A sum of squares for the XY model in a field on a star with three arms

Each site has a spin ½ with Pauli matrices X, Y, Z, and a string is a product of these. Enclose the lowest eigenvalue E₀ of
  (a) H = 4X₁X₂ + 4X₁X₃ + 4X₁X₄ + Y₁Y₂ + Y₁Y₃ + Y₁Y₄ − X₁ − X₂ − X₃ − X₄
  (b) H = 3X₁X₂ + 3X₁X₃ + 3X₁X₄ + 2Y₁Y₂ + 2Y₁Y₃ + 2Y₁Y₄ − Z₁ − 2Z₂ − 2Z₃ − 2Z₄
  (c) H = −X₁X₂ − X₁X₃ − X₁X₄ − 2Y₁Y₂ − 2Y₁Y₃ − 2Y₁Y₄ − 5Z₁ − 3Z₂ − 3Z₃ − 3Z₄

Bounds are rounded outwards (lower ones down, upper ones up). Unless stated otherwise, percentages come from the rounded numbers as printed.

(a) Giving each term its own lowest eigenvalue, E₀ ≥ −19. The aim is to write the energy as a constant plus squares A†A, whose means cannot be negative. H is unchanged by the site permutations (2 3 4) and (2 3). Average the ground state over the group that these generate, and write ≃ between operators that then have equal means. Then H ≃ 12X₁X₂ + 3Y₁Y₂ − X₁ − 3X₂. In A†A, two strings with real coefficients leave a cross term only if they commute, and a relative factor i reverses that. Take
  A₁ = 12 + 11X₁X₂ + 3Y₁Y₄ − X₁ − 2X₄
    A₁² = 279 + 264X₁X₂ + 72Y₁Y₄ − 24X₁ − 48X₄ − 22X₂ − 44X₁X₂X₄ + 4X₁X₄ ≃ 279 + 268X₁X₂ + 72Y₁Y₂ − 24X₁ − 70X₂ − 44X₁X₂X₃
Let W = A₁², and compare it with the energy term by term:
operator | coefficient in W | in 24H
X₁X₂ | 268 | 288
Y₁Y₂ | 72 | 72
X₁ | −24 | −24
X₂ | −70 | −72
X₁X₂X₃ | −44 | 0
1 | 279 | 0
So 24H ≃ W − 279 + 20X₁X₂ − 2X₂ + 44X₁X₂X₃. As ⟨W⟩ ≥ 0 and no string's mean exceeds 1 in size, E₀ ≥ (−279 − 20 − 2 − 44)/24 = −115/8 = −14.375.

For an upper bound, take these blocks side by side (unnormalized, with Z = 1 on ↑):
  5|↑↑↑⟩ + 6|↑↑↓⟩ + 6|↑↓↑⟩ + 7|↑↓↓⟩ − 7|↓↑↑⟩ − 6|↓↑↓⟩ − 6|↓↓↑⟩ − 5|↓↓↓⟩ on sites 1, 2 and 3, with ⟨X₁⟩ = −71/73, ⟨Y₁⟩ = 0, ⟨X₂⟩ = ⟨X₃⟩ = 72/73, ⟨X₁X₂⟩ = ⟨X₁X₃⟩ = −72/73, ⟨Y₁Y₂⟩ = ⟨Y₁Y₃⟩ = −12/73
  |↑⟩ + |↓⟩ on site 4, with ⟨X₄⟩ = 1, ⟨Y₄⟩ = 0
A term's mean is the product of its parts' means in the blocks. This gives ⟨H⟩ = 4·(−72/73) + 4·(−72/73) + 4·(−71/73) − 12/73 − 12/73 + 71/73 − 72/73 − 72/73 − 1 = −1030/73 ≤ −14.1095.

Hence −14.375 ≤ E₀ ≤ −14.1095, a gap of 1.9% of the trial energy's depth below the spectrum's mean (at 0). Numerically (uncertified) E₀ ≈ −14.1877, so the lower bound has 71% of the slack.

(b) Term by term, E₀ ≥ −22. Average as before. Then H ≃ 9X₁X₂ + 6Y₁Y₂ − Z₁ − 6Z₂. Take
  A₁ = 2Y₁Y₂ + 3Z₁ − iX₁Y₂ + iY₁X₃ − 3Z₁Z₂
    A₁†A₁ = 24 − 4Z₁ + 12X₁X₂ + 6Y₁Y₂ + 6X₁X₃ − 18Z₂ − 6X₁Z₂X₃ ≃ 24 − 4Z₁ + 18X₁X₂ + 6Y₁Y₂ − 18Z₂ − 6X₁Z₂X₃
  A₂ = 6X₁X₂ + 2Z₃ + 4iZ₁X₂Y₄ + 3X₂X₃ + Z₁Z₃
    A₂†A₂ = 66 + 24X₁X₂Z₃ + 48Y₁Y₄ + 36X₁X₃ + 4Z₁ ≃ 66 + 24X₁Z₂X₃ + 48Y₁Y₂ + 36X₁X₂ + 4Z₁
Let W = 4A₁†A₁ + A₂†A₂:
operator | in W | in 12H
X₁X₂ | 4·18 + 36 = 108 | 108
Y₁Y₂ | 4·6 + 48 = 72 | 72
Z₁ | 4·(−4) + 4 = −12 | −12
Z₂ | 4·(−18) = −72 | −72
X₁Z₂X₃ | 4·(−6) + 24 = 0 | 0
1 | 4·24 + 66 = 162 | 0
So 12H ≃ W − 162. As ⟨W⟩ ≥ 0, E₀ ≥ −27/2 = −13.5.

For an upper bound, take these blocks side by side:
  4|↑↑↑⟩ − 4|↑↑↓⟩ − 4|↑↓↑⟩ + 2|↑↓↓⟩ + 7|↓↑↑⟩ − 2|↓↑↓⟩ − 2|↓↓↑⟩ + |↓↓↓⟩ on sites 1, 2 and 4, with ⟨X₁⟩ = 46/55, ⟨Y₁⟩ = 0, ⟨Z₁⟩ = −3/55, ⟨Z₂⟩ = ⟨Z₄⟩ = 6/11, ⟨X₁X₂⟩ = ⟨X₁X₄⟩ = −4/5, ⟨Y₁Y₂⟩ = ⟨Y₁Y₄⟩ = −4/11
  2|↑⟩ − |↓⟩ on site 3, with ⟨X₃⟩ = −4/5, ⟨Y₃⟩ = 0, ⟨Z₃⟩ = 3/5
This gives ⟨H⟩ = 3·(−4/5) + 3·(46/55)·(−4/5) + 3·(−4/5) + 2·(−4/11) + 2·(−4/11) + 3/55 − 2·(6/11) − 2·(3/5) − 2·(6/11) = −3187/275 ≤ −11.5890.

Hence −13.5 ≤ E₀ ≤ −11.5890, a gap of 16% of the trial energy's depth below the spectrum's mean (at 0). Numerically E₀ ≈ −12.8711, so the upper bound has 67% of the slack. Of the unrounded lower bound's slack in the ground state, in shares rounded to add up, the squares in turn hold 30%, 70%.

(c) Term by term, E₀ ≥ −23. Average as before. Then H ≃ −3X₁X₂ − 6Y₁Y₂ − 5Z₁ − 9Z₂. Take
  A₁ = 3 − 10Z₁ + Z₃ + 2iY₁X₂ − 4iX₁Y₂ + 6Z₁Z₂
    A₁†A₁ = 166 − 60Z₁ + 6Z₃ + 20Z₁Z₂ − 20Z₁Z₃ − 40X₁X₂ − 80Y₁Y₂ − 120Z₂ + 12Z₁Z₂Z₃ ≃ 166 − 60Z₁ − 114Z₂ − 40X₁X₂ − 80Y₁Y₂ + 12Z₁Z₂Z₃
Let W = 3A₁†A₁:
operator | in W | in 40H
X₁X₂ | 3·(−40) = −120 | −120
Y₁Y₂ | 3·(−80) = −240 | −240
Z₁ | 3·(−60) = −180 | −200
Z₂ | 3·(−114) = −342 | −360
Z₁Z₂Z₃ | 3·12 = 36 | 0
1 | 3·166 = 498 | 0
So 40H ≃ W − 498 − 20Z₁ − 18Z₂ − 36Z₁Z₂Z₃. Thus E₀ ≥ (−498 − 20 − 18 − 36)/40 = −143/10 = −14.3.

For an upper bound, take the state with Z₁ = Z₂ = Z₃ = Z₄ = 1. Only products of the fixed strings have nonzero means, so ⟨X₁X₂⟩ = ⟨X₁X₃⟩ = ⟨X₁X₄⟩ = ⟨Y₁Y₂⟩ = ⟨Y₁Y₃⟩ = ⟨Y₁Y₄⟩ = 0. This gives ⟨H⟩ = −5 − 3 − 3 − 3 = −14.

Hence −14.3 ≤ E₀ ≤ −14, a gap of 2.1% of the trial energy's depth below the spectrum's mean (at 0). Numerically E₀ ≈ −14.2263, so the upper bound has 75% of the slack.